Raising a lower bound with many small moment matrices: 7 electrons in 6 orbitals of nitrogen difluoride with its F1–N and N–F3 bonds stretched to 3.10 Å

Nitrogen difluoride (F₂N, SMILES F[N]F, with its heavy atoms numbered from the left), with its F1–N and N–F3 bonds stretched from 1.33 to 3.10 Å. We keep 7 electrons in 6 delocalized ROHF/6-31G orbitals of the doublet, named by their main parts, and freeze the other 18. Filled in the mean field: 1 = p(F3), 2 = σ(F1–N) − σ(N–F3), 3 = σ(F1–N) + σ(N–F3). Half filled: 4 = p(N). Empty: 5 = σ*(F1–N) − σ*(N–F3), 6 = σ*(F1–N) + σ*(N–F3).

Let a_p and b_p remove an up and a down electron from orbital p, and E_pq = a_p†a_q + b_p†b_q. Then H = Σ h_pq E_pq + ½ Σ (pq|rs) (E_pq E_rs − δ_qr E_ps) is defined by these rounded integrals, with h_pq = h_qp and (pq|rs) = (qp|rs) = (rs|pq). Any others are set to zero. That can drop small repulsion integrals, apart from their mean field, which we add to h. With that and the rounding, this H is only a model of the active space. Energies are in millihartree.
h11 = −3053, h22 = −2364, h33 = −2365, h44 = −2462, h55 = −2427, h66 = −2429, h14 = 2, h23 = 404, h25 = 327, h26 = 39, h35 = 39, h36 = 328, h56 = 281
(11|11) = 918, (11|22) = 339, (11|33) = 340, (11|44) = 167, (11|55) = 288, (11|66) = 290, (22|22) = 359, (22|33) = 350, (22|44) = 351, (22|55) = 358, (22|66) = 376, (33|33) = 360, (33|44) = 351, (33|55) = 376, (33|66) = 360, (44|44) = 759, (44|55) = 477, (44|66) = 478, (55|55) = 439, (55|66) = 412, (66|66) = 441
(12|12) = 13, (13|13) = 13, (15|15) = 9, (16|16) = 9, (23|23) = 142, (24|24) = 13, (25|25) = 97, (26|26) = 197, (34|34) = 14, (35|35) = 198, (36|36) = 98, (45|45) = 24, (46|46) = 23, (56|56) = 80
(11|14) = −4, (11|23) = −208, (11|25) = −169, (11|26) = 141, (11|35) = 141, (11|36) = −169, (11|56) = −145, (22|26) = −3, (22|35) = 10, (33|26) = 10, (33|35) = −3, (44|14) = 2, (44|26) = −231, (44|35) = −232, (55|26) = −74, (55|35) = −96, (66|26) = −95, (66|35) = −74
(12|13) = −13, (12|15) = −11, (12|16) = 11, (13|15) = 11, (13|16) = −11, (14|26) = −2, (14|35) = −2, (15|16) = −9, (23|25) = 104, (23|36) = 104, (23|56) = 103, (24|46) = −18, (25|36) = 98, (25|56) = 66, (26|35) = 181, (34|45) = −18, (36|56) = 66

E₀ is the lowest energy of this finite-basis H for 7 electrons with total spin 1/2. ⟨H⟩ is linear in the moments γ_pq = ⟨E_pq⟩ and Γ(pq|rs) = ⟨E_pq E_rs⟩ − δ_qr γ_ps, the spin-free one- and two-electron reduced density matrices (RDMs). As H is real, we can take the state to be real, with γ_pq = γ_qp and Γ(pq|rs) = Γ(rs|pq) = Γ(qp|sr). Minimizing ⟨H⟩ over all values of the moments that meet a chosen set of necessary conditions is a semidefinite program, and gives a lower bound (the variational 2-RDM method, or bootstrap).

Our operators are the excitations E_pq, the triplet excitations M_pq = √6 b_p†a_q, the singlet pairs S_pq = b_q a_p + b_p a_q, the triplet pairs T_pq = √6 a_q a_p, the hole pairs S† and T†, and c_p = √2 a_p and c†. The square roots only clear fractions. Averaging a state over all directions of its spin leaves γ and Γ unchanged, so we always do so, for trial states too. Then γ and Γ determine the averages of our operators' products, through ⟨a_p†a_q⟩ = γ_pq/2, ⟨a_p†b_r†b_s a_q⟩ = [2Γ(pq|rs) + Γ(ps|rq)]/6 and ⟨a_p†a_r†a_s a_q⟩ = [Γ(pq|rs) − Γ(ps|rq)]/6, and the same with a and b exchanged.

The N-representability conditions that we impose are:
- Sum rules, two for the number of electrons and one for the total spin: Σ γ_pp = 7, Σ_r Γ(pq|rr) = 6γ_pq and Σ Γ(pq|qp) = −12.
- The square O†O has ⟨O†O⟩ ≥ 0 for every real combination O of the operators in a chosen basis, so that their moment matrix ⟨A†B⟩ is positive semidefinite. It has a block for each type of operator, and the constant 1 counts as type E. Complete blocks give the P (S, T), Q (S†, T†) and G (E, M) conditions.

For a cubic operator O, the three-body terms cancel in the anticommutator {O†, O} = O†O + OO†, which we take as its square. So ⟨{O†, O}⟩ ≥ 0 is one more condition on the same moments (Erdahl). Cubic operators in the basis get blocks of their own, with entries ⟨{A†, B}⟩. The blocks Ec and Ma hold the products E_pq c_r (spin 1/2) and M_pq a_r (spin 3/2), and if complete they give the T2 condition. Sc and Ta hold S_pq c_r (spin 1/2) and T_pq a_r (spin 3/2), and give T1. Not all are independent, as S_pq c_r + S_qr c_p + S_rp c_q = 0.

This H is small enough to diagonalize, so we do that first. To make a trial state, we take the main kets of the exact lowest state, and optimize and round their amplitudes. This trial state, which we don't normalize, gives an upper bound. In its kets, pq creates the singlet pair a_p†b_q† + a_q†b_p†, pp creates a_p†b_p†, and a lone p creates a_p†.
ψ = 200|11 22 33 4⟩ − 175|11 22 55 4⟩ − 169|11 33 66 4⟩ + 146|11 55 66 4⟩ + 127|11 22 34 5⟩ + 125|11 24 33 6⟩ − 119|11 25 36 4⟩ − 108|11 24 55 6⟩ − 106|11 34 66 5⟩ − 31|11 26 35 4⟩ + 27|11 26 33 4⟩ + 26|11 22 35 4⟩ − 24|11 26 55 4⟩ + 23|11 35 46 2⟩ + 22|11 26 45 3⟩ − 22|11 35 66 4⟩
Its energy is U ≈ −11429.975. The orbitals hold 2.00, 1.11, 1.09, 1.00, 0.91 and 0.89 electrons. By the gap we mean U minus the lower bound, and by a gain or loss a rise or fall of the lower bound. We also use E₀ to judge our progress and decide when to stop.

We start with every linear and quadratic operator in the basis. The bound is then −11432.952.

Small matrices are cheaper than large ones, so instead of enlarging that basis we now choose small sets of operators of one type, and require each set's own moment matrix to be positive semidefinite. Sets may overlap. A step can start a new set, extend one, or merge two, and its cost is the number of new entries below the diagonal. At each step we look for moves that would rule out the current minimizer, and shortlist them by cheap estimates that use ψ. We try each candidate by solving again, and keep the one that gains most for its cost. Those that we show or work through are picked afterwards: the best of each sort of move, and a random sample of the others. Choices are made before rounding, and ties or very near ties are broken arbitrarily. Gains, losses and computed bounds follow from the rounded gaps, so a very small gain or loss shows as zero. Moments, matrix entries, weights and other diagnostics are each rounded from unrounded values, so they can disagree in the last digits, or show as zero when small. Numbers are computed in floating point unless they are called proved. Proved bounds are rounded outwards, and the windows between them come from the printed numbers. By the minimizer we mean the optimal moments, taken near their analytic centre if they aren't unique.

Step 1, showing only what we keep:
step | gap | choice | cost | gain
1 | 2.977 | start {S34c6, S45c6} | 1 | 0.239

The dual solution is a certificate: it writes ⟨H⟩ as the bound plus nonnegative terms, such as weighted squares. A term's slack is its value in ψ, so the slacks add up to the gap and show where the bound, or ψ, falls short. In a tight certificate, an operator's square can therefore have a large weight only if the operator nearly annihilates ψ. A certificate's split into squares isn't unique, so squares that we quote in different places can come from different splits.

Step 2. The gap is 2.738. We try 20 candidates, and show 5.
Slack in each block or other part of the certificate, leaving out any that rounds to zero: E 0.92, M 1.35, S 0.09, S† 0.13, T† 0.01, Sc 0.24.
Terms with most slack, taking at most one from each block: the square of M36 − 0.66 M52 + 0.33 M25 − 0.29 M63 + … with weight 0.69 has 0.7; the square of E11 + 0.62 E22 + 0.62 E33 − 4.11 + … with weight 291 has 0.41.
The minimizer has Γ(26|35) = −0.20 (0.00 in ψ; coefficient 362 in ⟨H⟩, counting every term with this moment) and Γ(22|55) = 1.24 (1.01 in ψ). For A = M24a5 and B = M63a4,
⟨{A†, A}⟩ = 3γ22 − 2Γ(22|44) − 2Γ(22|55) − Γ(24|42) − Γ(25|52) + Γ(44|55) − Γ(45|54) = 0.57
⟨{A†, B}⟩ = Γ(25|36) + 2Γ(26|35) = −0.92, ⟨{B†, B}⟩ = 3γ66 + Γ(33|44) − 2Γ(33|66) − Γ(34|43) − Γ(36|63) − 2Γ(44|66) − Γ(46|64) = 0.93
So O = A + 0.8B has ⟨{O†, O}⟩ = −0.31, against 0.61 in ψ.
candidate | a violated O | ⟨{O†, O}⟩ | in ψ | cost | gain
start {E25c5, E65c3} | E25c5 − 0.6 E65c3 | −0.21 | 0.12 | 1 | 0.086
start {E43c2, E45c2} | E43c2 − 0.8 E45c2 | −0.16 | 0.20 | 1 | 0.071
start {M22a4, M24a6, M33a4} | M22a4 + 0.4 M33a4 − 0.2 M24a6 | −0.61 | 0.35 | 3 | 0.125
start {M24a5, M63a4} | M24a5 + 0.8 M63a4 | −0.31 | 0.61 | 1 | 0.054
start {S22c3, S56c2} | S56c2 − 0.9 S22c3 | −0.31 | 0.46 | 1 | 0.155
We start {S22c3, S56c2}.

Step 3. The gap is 2.583. We try 18 candidates, and show 4.
candidate | a violated O | ⟨{O†, O}⟩ | in ψ | cost | gain
start {M22a4, M33a4} | M22a4 + 0.3 M33a4 | −0.59 | 0.36 | 1 | 0.218
start {M22a6, M42a4} | M22a6 + 0.7 M42a4 | −0.53 | 0.69 | 1 | 0.145
start {M22a6, M42a4, M52a3} | M22a6 + 0.6 M42a4 − 0.5 M52a3 | −1.0 | 0.71 | 3 | 0.305
start {S23c5, S55c6} | S23c5 − 0.9 S55c6 | −0.40 | 0.46 | 1 | 0.108
We start {M22a4, M33a4}.

Step 4. The gap is 2.365. We try 20 candidates, and show 7.
The minimizer has Γ(45|54) = −0.64 (−0.42 in ψ; coefficient 24 in ⟨H⟩) and Γ(34|43) = −0.67 (−0.25 in ψ; coefficient 14 in ⟨H⟩). For A = S45c6, B = S34c6 and C = S34c2,
⟨{A†, A}⟩ = 4 − 2γ44 − 2γ55 − 2γ66 + 2Γ(44|55) + Γ(44|66) + 2Γ(45|54) + Γ(55|66) = 0.385
⟨{A†, B}⟩ = −2γ35 + 2Γ(34|45) + 2Γ(35|44) + Γ(35|66) = 0.609, ⟨{B†, B}⟩ = 4 − 2γ33 − 2γ44 − 2γ66 + 2Γ(33|44) + Γ(33|66) + 2Γ(34|43) + Γ(44|66) = 0.96
⟨{A†, C}⟩ = Γ(26|35) = −0.21, ⟨{B†, C}⟩ = −2γ26 + Γ(26|33) + Γ(26|44) = 0.03, ⟨{C†, C}⟩ = 4 − 2γ22 − 2γ33 − 2γ44 + Γ(22|33) + Γ(22|44) + 2Γ(33|44) + 2Γ(34|43) = 0.67
So O = A − 0.6B + 0.3C has ⟨{O†, O}⟩ = −0.077, against 0.23 in ψ.
candidate | a violated O | ⟨{O†, O}⟩ | in ψ | cost | gain
add S34c2 to {S34c6, S45c6} | S45c6 − 0.6 S34c6 + 0.3 S34c2 | −0.077 | 0.23 | 2 | 0.182
start {E23c5, E63c3} | E63c3 − 0.6 E23c5 | −0.15 | 0.12 | 1 | 0.038
start {M22a6, M44a6, M53a6, M62a6} | M62a6 + 0.5 M44a6 − 0.5 M53a6 + 0.4 M22a6 | −0.87 | 0.57 | 6 | 0.147
start {M35a6, M44a6, M62a6} | M62a6 − 0.6 M35a6 + 0.4 M44a6 | −0.50 | 0.67 | 3 | 0.061
start {S23c5, S55c6} | S23c5 − S55c6 | −0.44 | 0.70 | 1 | 0.064
start {S24c5, S45c6, S46c5} | S46c5 − 0.9 S24c5 − 0.9 S45c6 | −0.72 | 0.83 | 3 | 0.328
start {S25c4, S34c2, S36c4} | S36c4 − 0.8 S34c2 + 0.7 S25c4 | −0.43 | 0.63 | 3 | 0.089
We start {S24c5, S45c6, S46c5}.

Step 5. The gap is 2.037. We try 22 candidates, and show 5.
The minimizer has Γ(55|66) = 0.55 (0.81 in ψ) and Γ(34|43) = −0.42 (−0.25 in ψ; coefficient 14 in ⟨H⟩). For A = S45c6, B = S34c6 and C = S34c2,
⟨{A†, A}⟩ = 4 − 2γ44 − 2γ55 − 2γ66 + 2Γ(44|55) + Γ(44|66) + 2Γ(45|54) + Γ(55|66) = 0.728
⟨{A†, B}⟩ = −2γ35 + 2Γ(34|45) + 2Γ(35|44) + Γ(35|66) = 1.048, ⟨{B†, B}⟩ = 4 − 2γ33 − 2γ44 − 2γ66 + 2Γ(33|44) + Γ(33|66) + 2Γ(34|43) + Γ(44|66) = 1.51
⟨{A†, C}⟩ = Γ(26|35) = −0.21, ⟨{B†, C}⟩ = −2γ26 + Γ(26|33) + Γ(26|44) = 0.04, ⟨{C†, C}⟩ = 4 − 2γ22 − 2γ33 − 2γ44 + Γ(22|33) + Γ(22|44) + 2Γ(33|44) + 2Γ(34|43) = 1.11
So O = A − 0.7B + 0.2C has ⟨{O†, O}⟩ = −0.050, against 0.093 in ψ.
candidate | a violated O | ⟨{O†, O}⟩ | in ψ | cost | gain
add S34c2 to {S34c6, S45c6} | S45c6 − 0.7 S34c6 + 0.2 S34c2 | −0.050 | 0.093 | 2 | 0.134
start {S22c3, S33c5, S55c3} | S55c3 + 0.7 S33c5 + 0.3 S22c3 | −0.30 | 0.24 | 3 | 0.131
start {S22c3, S55c3, S66c3} | S55c3 + 0.9 S22c3 + 0.5 S66c3 | −0.57 | 0.47 | 3 | 0.130
start {S24c6, S66c4} | S24c6 + 0.7 S66c4 | −0.10 | 0.034 | 1 | 0.048
start {S34c5, S55c4} | S34c5 + 0.6 S55c4 | −0.12 | 0.005 | 1 | 0.100
We start {S34c5, S55c4}.

Step 6. The gap is 1.937. We try 21 candidates, and show 7.
Slack by part: E 0.70, M 0.32, S 0.19, S† 0.11, T† 0.02, Ma 0.10, Sc 0.50.
candidate | a violated O | ⟨{O†, O}⟩ | in ψ | cost | gain
add S34c2 to {S34c6, S45c6} | S45c6 − 0.7 S34c6 + 0.2 S34c2 | −0.046 | 0.093 | 2 | 0.129
add S46c3 to {S34c6, S45c6} | S45c6 − 0.8 S34c6 − 0.2 S46c3 | −0.037 | 0.056 | 2 | 0.060
add S34c2 to {S24c5, S45c6, S46c5} | S46c5 − 0.9 S24c5 − 0.3 S34c2 − 0.3 S45c6 | −0.086 | 0.20 | 3 | 0.141
add S22c4 to {S34c5, S55c4} | S34c5 + 0.7 S55c4 + 0.2 S22c4 | −0.059 | 0.13 | 2 | 0.052
start {M22a4, M53a4, M62a4, M64a6} | M62a4 − 0.9 M64a6 + 0.8 M22a4 − 0.5 M53a4 | −1.3 | 0.78 | 6 | 0.096
start {S22c6, S55c6} | S22c6 + 0.4 S55c6 | −0.21 | 0.42 | 1 | 0.013
start {S24c6, S66c4} | S24c6 + 0.8 S66c4 | −0.15 | 0.11 | 1 | 0.055
We add S34c2 to {S34c6, S45c6}.

Step 7. The gap is 1.808. We try 23 candidates, and show 5.
candidate | a violated O | ⟨{O†, O}⟩ | in ψ | cost | gain
add S45c2 to {S34c2, S34c6, S45c6} | S34c2 − 0.9 S45c2 + 0.9 S45c6 − 0.6 S34c6 | −0.093 | 0.15 | 3 | 0.129
start {E24c1, E64c1} | E64c1 − 0.9 E24c1 | −0.029 | 0.0001 | 1 | 0.017
start {E42c6, E46c6} | E46c6 − 0.7 E42c6 | −0.066 | 0.021 | 1 | 0.034
start {S24c6, S66c4} | S24c6 + 0.7 S66c4 | −0.13 | 0.034 | 1 | 0.053
start {S33c2, S55c2, S66c2} | S66c2 + 0.8 S33c2 + 0.4 S55c2 | −0.43 | 0.44 | 3 | 0.081
We start {S24c6, S66c4}.

Step 8. The gap is 1.755. We try 21 candidates, and show 8.
candidate | a violated O | ⟨{O†, O}⟩ | in ψ | cost | gain
merge {S24c5, S45c6, S46c5} and {S34c2, S34c6, S45c6} | S45c6 − 0.9 S46c5 + 0.8 S24c5 − 0.6 S34c6 + 0.2 S34c2 | −0.084 | 0.13 | 4 | 0.119
merge {S34c5, S55c4} and {S24c6, S66c4} | S24c6 − S34c5 + 0.8 S66c4 − 0.7 S55c4 | −0.14 | 0.14 | 4 | 0.057
add S55c3 to {S22c3, S56c2} | S55c3 + 0.2 S22c3 | −0.18 | 0.10 | 2 | 0.031
add S45c2 to {S34c2, S34c6, S45c6} | S34c2 + S45c6 − 0.9 S45c2 − 0.7 S34c6 | −0.071 | 0.15 | 3 | 0.101
start {S22c3, S55c3} | S55c3 + 0.2 S22c3 | −0.18 | 0.10 | 1 | 0.024
start {S33c2, S55c3, S66c2} | S55c3 + 0.8 S66c2 + 0.4 S33c2 | −0.40 | 0.42 | 3 | 0.039
start {S33c5, S55c3} | S55c3 + 0.3 S33c5 | −0.11 | 0 | 1 | 0.041
start {S55c3, S66c3} | S55c3 − 0.1 S66c3 | −0.12 | 0.026 | 1 | 0.009
We start {S33c5, S55c3}.

Step 9. The gap is 1.714. We try 22 candidates, and show 8.
Terms with most slack: the square of E11 − 0.49 E23 − 0.48 E32 − 2.36 + … with weight 140 has 0.32; the square of S45c6 − 0.7 S34c6 + 0.1 S34c2 with weight 6.2 has 0.29; the square of S46c5 − 0.75 S24c5 − 0.09 S45c6 with weight 5.7 has 0.20.
The minimizer has Γ(36|36) = −0.12 (0.00 in ψ; coefficient 98 in ⟨H⟩) and Γ(22|33) = 1.09 (1.21 in ψ). For A = S66c2, B = S33c2 and C = S55c2,
⟨{A†, A}⟩ = 8 − 4γ22 − 8γ66 + 4Γ(22|66) + 4Γ(66|66) = 0.04
⟨{A†, B}⟩ = 4Γ(36|36) = −0.48, ⟨{B†, B}⟩ = 8 − 4γ22 − 8γ33 + 4Γ(22|33) + 4Γ(33|33) = 1.64
⟨{A†, C}⟩ = 4Γ(56|56) = 0.34, ⟨{B†, C}⟩ = 4Γ(35|35) = −2.15, ⟨{C†, C}⟩ = 8 − 4γ22 − 8γ55 + 4Γ(22|55) + 4Γ(55|55) = 2.91
So O = A + 0.8B + 0.4C has ⟨{O†, O}⟩ = −0.32, against 0.44 in ψ.
candidate | a violated O | ⟨{O†, O}⟩ | in ψ | cost | gain
merge {S24c5, S45c6, S46c5} and {S34c2, S34c6, S45c6} | S45c6 − 0.9 S46c5 + 0.8 S24c5 − 0.6 S34c6 + 0.2 S34c2 | −0.080 | 0.13 | 4 | 0.109
merge {S34c5, S55c4} and {S24c6, S66c4} | S24c6 − S34c5 + 0.8 S66c4 − 0.7 S55c4 | −0.13 | 0.14 | 4 | 0.054
add S44c1 to {S22c3, S56c2} | S44c1 | −0.042 | 0 | 2 | 0.026
add S45c2 to {S34c2, S34c6, S45c6} | S34c2 − S45c2 + 0.9 S45c6 − 0.6 S34c6 | −0.079 | 0.10 | 3 | 0.097
add S44c2 to {S24c6, S66c4} | S44c2 | −0.060 | 0 | 2 | 0.007
start {E43c6, E45c6} | E45c6 − 0.7 E43c6 | −0.041 | 0.030 | 1 | 0.006
start {M22a4, M53a4, M62a4, M64a6} | M62a4 + 0.9 M22a4 − 0.8 M64a6 − 0.6 M53a4 | −1.0 | 0.78 | 6 | 0.065
start {S33c2, S55c2, S66c2} | S66c2 + 0.8 S33c2 + 0.4 S55c2 | −0.32 | 0.44 | 3 | 0.062
We add S45c2 to {S34c2, S34c6, S45c6}.

Step 10. The gap is 1.617. We try 19 candidates, and show 5.
candidate | a violated O | ⟨{O†, O}⟩ | in ψ | cost | gain
merge {S24c5, S45c6, S46c5} and {S34c2, S34c6, S45c2, S45c6} | S46c5 + 0.9 S45c2 − 0.8 S34c2 − 0.7 S24c5 + 0.002 S34c6 | −0.033 | 0.052 | 6 | 0.084
add M24a6 to {M22a4, M33a4} | M22a4 + 0.3 M33a4 − 0.2 M24a6 | −0.077 | 0.36 | 2 | 0.015
add S56c4 to {S34c5, S55c4} | S34c5 + 0.6 S55c4 + 0.2 S56c4 | −0.065 | 0.056 | 2 | 0.016
start {S14c5, S44c5} | S44c5 − 0.1 S14c5 | −0.066 | 0.0091 | 1 | 0.014
start {S45c2, S46c3, S56c4} | S45c2 + 0.8 S46c3 − 0.8 S56c4 | −0.14 | 0.043 | 3 | 0.102
We start {S45c2, S46c3, S56c4}.

Step 11. The gap is 1.515. We try 21 candidates, and show 6.
candidate | a violated O | ⟨{O†, O}⟩ | in ψ | cost | gain
add S25c6 to {S22c3, S56c2} | S56c2 − 0.5 S22c3 + 0.26 S25c6 | −0.015 | 0.065 | 2 | 0.016
add S44c1 to {S34c5, S55c4} | S44c1 | −0.046 | 0 | 2 | 0.030
add S44c1 to {S24c6, S66c4} | S44c1 | −0.046 | 0 | 2 | 0.030
add S44c1 to {S34c2, S34c6, S45c2, S45c6} | S44c1 | −0.046 | 0 | 4 | 0.030
add S44c1 to {S45c2, S46c3, S56c4} | S44c1 | −0.046 | 0 | 3 | 0.030
start {E24c1, E64c1} | E64c1 − 0.9 E24c1 | −0.027 | 0.0001 | 1 | 0.030
We start {E24c1, E64c1}.

Step 12. The gap is 1.485. We try 24 candidates, and show 5.
The minimizer has γ22 = 1.128 (1.113 in ψ) and Γ(14|22) = −0.08 (0.00 in ψ; coefficient 0 in ⟨H⟩). For A = S44c2 and B = S14c2,
⟨{A†, A}⟩ = 8 − 4γ22 − 8γ44 + 4Γ(22|44) + 4Γ(44|44) = −0.021
⟨{A†, B}⟩ = −4γ14 + 2Γ(14|22) + 4Γ(14|44) = −0.17, ⟨{B†, B}⟩ = 4 − 2γ11 − 2γ22 − 2γ44 + Γ(11|22) + 2Γ(11|44) + 2Γ(14|41) + Γ(22|44) = 1.15
So O = A + 0.1B has ⟨{O†, O}⟩ = −0.044, against 0.011 in ψ.
candidate | a violated O | ⟨{O†, O}⟩ | in ψ | cost | gain
add S16c5 to {S24c5, S45c6, S46c5} | S46c5 − 0.74 S24c5 − 0.2 S16c5 | −0.0087 | 0.053 | 3 | 0.035
start {S14c2, S44c2} | S44c2 + 0.1 S14c2 | −0.044 | 0.011 | 1 | 0.002
start {S22c3, S33c2, S56c3, S66c3} | S56c3 − 0.9 S33c2 + 0.8 S22c3 + 0.6 S66c3 | −0.46 | 0.61 | 6 | 0.052
start {S33c2, S56c3} | S56c3 − 0.7 S33c2 | −0.10 | 0.13 | 1 | 0.014
start {S44c2, S66c2} | S44c2 − 0.4 S66c2 | −0.031 | 0 | 1 | 0.001
We start {S33c2, S56c3}.

Step 13. The gap is 1.471. We try 24 candidates, and show 8.
candidate | a violated O | ⟨{O†, O}⟩ | in ψ | cost | gain
merge {S22c3, S56c2} and {S33c2, S56c3} | S56c3 − 0.8 S56c2 − 0.7 S33c2 + 0.6 S22c3 | −0.11 | 0.26 | 4 | 0.032
add S16c5 to {S24c5, S45c6, S46c5} | S46c5 − 0.74 S24c5 − 0.2 S16c5 | −0.0090 | 0.053 | 3 | 0.035
add S56c4 to {S34c5, S55c4} | S34c5 + 0.6 S55c4 + 0.2 S56c4 | −0.044 | 0.056 | 2 | 0.011
add S36c4 to {S45c2, S46c3, S56c4} | S45c2 + 0.8 S46c3 − 0.7 S56c4 − 0.1 S36c4 | −0.013 | 0.029 | 3 | 0.016
add S46c5 to {S45c2, S46c3, S56c4} | S45c2 + 0.9 S46c3 − 0.9 S56c4 − 0.2 S46c5 | −0.013 | 0.052 | 3 | 0.016
add S55c3 to {S33c2, S56c3} | S55c3 + 0.2 S33c2 | −0.040 | 0.10 | 2 | 0.013
start {S33c2, S55c3} | S55c3 + 0.2 S33c2 | −0.040 | 0.10 | 1 | 0.003
start {S35c2, S55c3} | S55c3 − 0.6 S35c2 | −0.045 | 0.036 | 1 | 0.002
We add S16c5 to {S24c5, S45c6, S46c5}.

Step 14. The gap is 1.436. We try 26 candidates, and show 7.
candidate | a violated O | ⟨{O†, O}⟩ | in ψ | cost | gain
merge {S22c3, S56c2} and {S33c2, S56c3} | S56c3 − 0.8 S56c2 − 0.7 S33c2 + 0.6 S22c3 | −0.11 | 0.26 | 4 | 0.029
add S66c5 to {S22c3, S56c2} | S56c2 − 0.6 S22c3 − 0.1 S66c5 | −0.025 | 0.073 | 2 | 0.015
add S55c3 to {S33c2, S56c3} | S55c3 + 0.2 S33c2 | −0.054 | 0.10 | 2 | 0.015
add S34c6 to {S16c5, S24c5, S45c6, S46c5} | S45c6 − S46c5 + 0.7 S24c5 − 0.7 S34c6 | −0.040 | 0.091 | 4 | 0.038
start {S14c3, S44c3} | S44c3 + 0.1 S14c3 | −0.023 | 0.011 | 1 | 0.002
start {S25c3, S33c2, S55c6, S66c2} | S66c2 − 0.9 S25c3 − 0.5 S55c6 + 0.4 S33c2 | −0.24 | 0.16 | 6 | 0.098
start {S35c2, S55c3} | S55c3 − 0.6 S35c2 | −0.039 | 0.036 | 1 | 0.001
We start {S25c3, S33c2, S55c6, S66c2}.

Step 15. The gap is 1.338. We try 22 candidates, and show 5.
The minimizer has Γ(23|56) = −0.74 (−0.64 in ψ; coefficient 206 in ⟨H⟩) and Γ(25|53) = −0.13 (0.00 in ψ; coefficient 0 in ⟨H⟩). For A = S45c2, B = S46c3, C = S56c4 and D = S34c5,
⟨{A†, A}⟩ = 4 − 2γ22 − 2γ44 − 2γ55 + Γ(22|44) + Γ(22|55) + 2Γ(44|55) + 2Γ(45|54) = 1.05
⟨{A†, B}⟩ = Γ(23|56) = −0.735, ⟨{B†, B}⟩ = 4 − 2γ33 − 2γ44 − 2γ66 + Γ(33|44) + Γ(33|66) + 2Γ(44|66) + 2Γ(46|64) = 1.25
⟨{A†, C}⟩ = γ26 + Γ(24|46) − Γ(25|56) − Γ(26|55) = 0.505, ⟨{B†, C}⟩ = γ35 + Γ(34|45) − Γ(35|66) − Γ(36|65) = 0.526, ⟨{C†, C}⟩ = 4 − 2γ44 − 2γ55 − 2γ66 + Γ(44|55) + Γ(44|66) + 2Γ(55|66) + 2Γ(56|65) = 1.29
⟨{A†, D}⟩ = γ23 − Γ(23|44) − Γ(24|43) + Γ(25|53) = −0.24, ⟨{B†, D}⟩ = γ56 + Γ(35|63) − Γ(44|56) − Γ(45|64) = −0.16, ⟨{C†, D}⟩ = γ36 − Γ(34|46) − Γ(35|56) − Γ(36|44) − Γ(36|55) = −0.02, ⟨{D†, D}⟩ = 4 − 2γ33 − 2γ44 − 2γ55 + 2Γ(33|44) + Γ(33|55) + 2Γ(34|43) + Γ(44|55) = 0.89
So O = A + 0.9B − 0.7C + 0.4D has ⟨{O†, O}⟩ = −0.15, against 0.17 in ψ.
candidate | a violated O | ⟨{O†, O}⟩ | in ψ | cost | gain
merge {S22c3, S56c2} and {S33c2, S56c3} | S56c3 − 0.9 S56c2 + 0.7 S22c3 − 0.7 S33c2 | −0.18 | 0.32 | 4 | 0.040
add S23c4 to {S34c5, S55c4} | S34c5 + 0.6 S55c4 − 0.2 S23c4 | −0.066 | 0.056 | 2 | 0.018
add S34c5 to {S45c2, S46c3, S56c4} | S45c2 + 0.9 S46c3 − 0.7 S56c4 + 0.4 S34c5 | −0.15 | 0.17 | 3 | 0.022
add S45c3 to {S45c2, S46c3, S56c4} | S45c2 + 0.9 S46c3 − 0.7 S56c4 − 0.6 S45c3 | −0.15 | 0.17 | 3 | 0.021
start {E34c4, E61c4} | E34c4 + 0.1 E61c4 | −0.013 | 0.011 | 1 | 0.008
We merge {S22c3, S56c2} and {S33c2, S56c3}.

Steps 16 and 17, showing only what we keep:
step | gap | choice | cost | gain
16 | 1.298 | add S15c6 to {S34c2, S34c6, S45c2, S45c6} | 4 | 0.039
17 | 1.259 | add E64c4 to {E24c1, E64c1} | 2 | 0.017

We stop here to keep the program small. We end with 10 sets and 38 entries, for which the bound is −11431.217 and the gap is 1.242:
set | loss if removed
E24c1, E64c1, E64c4 | 0.026
M22a4, M33a4 | 0.000
S34c5, S55c4 | 0.114
S24c6, S66c4 | 0.043
S33c5, S55c3 | 0.146
S45c2, S46c3, S56c4 | 0.209
S16c5, S24c5, S45c6, S46c5 | 0.297
S25c3, S33c2, S55c6, S66c2 | 0.129
S22c3, S33c2, S56c2, S56c3 | 0.049
S15c6, S34c2, S34c6, S45c2, S45c6 | 0.531
Merging all the sets of each type would take 257 entries and leave a gap of 1.063.

Completing every cubic block would leave a gap of 0.109.

The sum-of-squares certificate for the conditions that we chose, rounded to rational numbers and verified in exact arithmetic, proves E₀ ≥ −11431.217. These are some of its main squares:
weight | operator | slack
407 | E11 + 0.46 E33 + 0.46 E22 − 3.56 + … | 0.18
67 | S23† + 0.8 S25† + 0.79 S36† + 0.58 S56† + … | 0.01
29 | E33 + 0.98 E22 + 0.97 E23 − 3.34 + … | 0.25
8.1 | S45c6 − 0.74 S34c6 + 0.29 S34c2 − 0.25 S45c2 + … | 0.24
5.6 | S46c5 − 0.78 S24c5 − 0.08 S16c5 − 0.07 S45c6 | 0.15
2.4 | S45c2 + 0.92 S46c3 − 0.78 S56c4 | 0.03
To see why S23† and S56† go together, note that S23†|11 25 36 4⟩ = S56†|11 22 33 4⟩ and S23†|11 26 35 4⟩ = S56†|11 22 33 4⟩. In ψ, |11 25 36 4⟩, |11 26 35 4⟩ and |11 22 33 4⟩ have amplitudes −119, −31 and 200, so they cancel in S23† + 0.75 S56†. Its square averages to 0.0081 in ψ, against 0.55 for S23† alone.
Note that S45c6|11 55 66 4⟩ = −0.5 S34c6|11 34 66 5⟩. These kets have amplitudes 146 and −106 in ψ, so they cancel in S45c6 − 0.69 S34c6. Its square averages to 0.034 in ψ, against 1.1 for S45c6 alone.
Note that S46c5|11 55 66 4⟩ = −0.5 S24c5|11 24 55 6⟩. These kets have amplitudes 146 and −108 in ψ, so they cancel in S46c5 − 0.68 S24c5. Its square averages to 0.044 in ψ, against 1.1 for S46c5 alone.

With the trial state, we have proved −11431.217 ≤ E₀ ≤ −11429.974, a window of 1.243. Our earlier diagonalization gave E₀ ≈ −11429.989, so the lower bound is off by 1.228 and the upper by 0.015.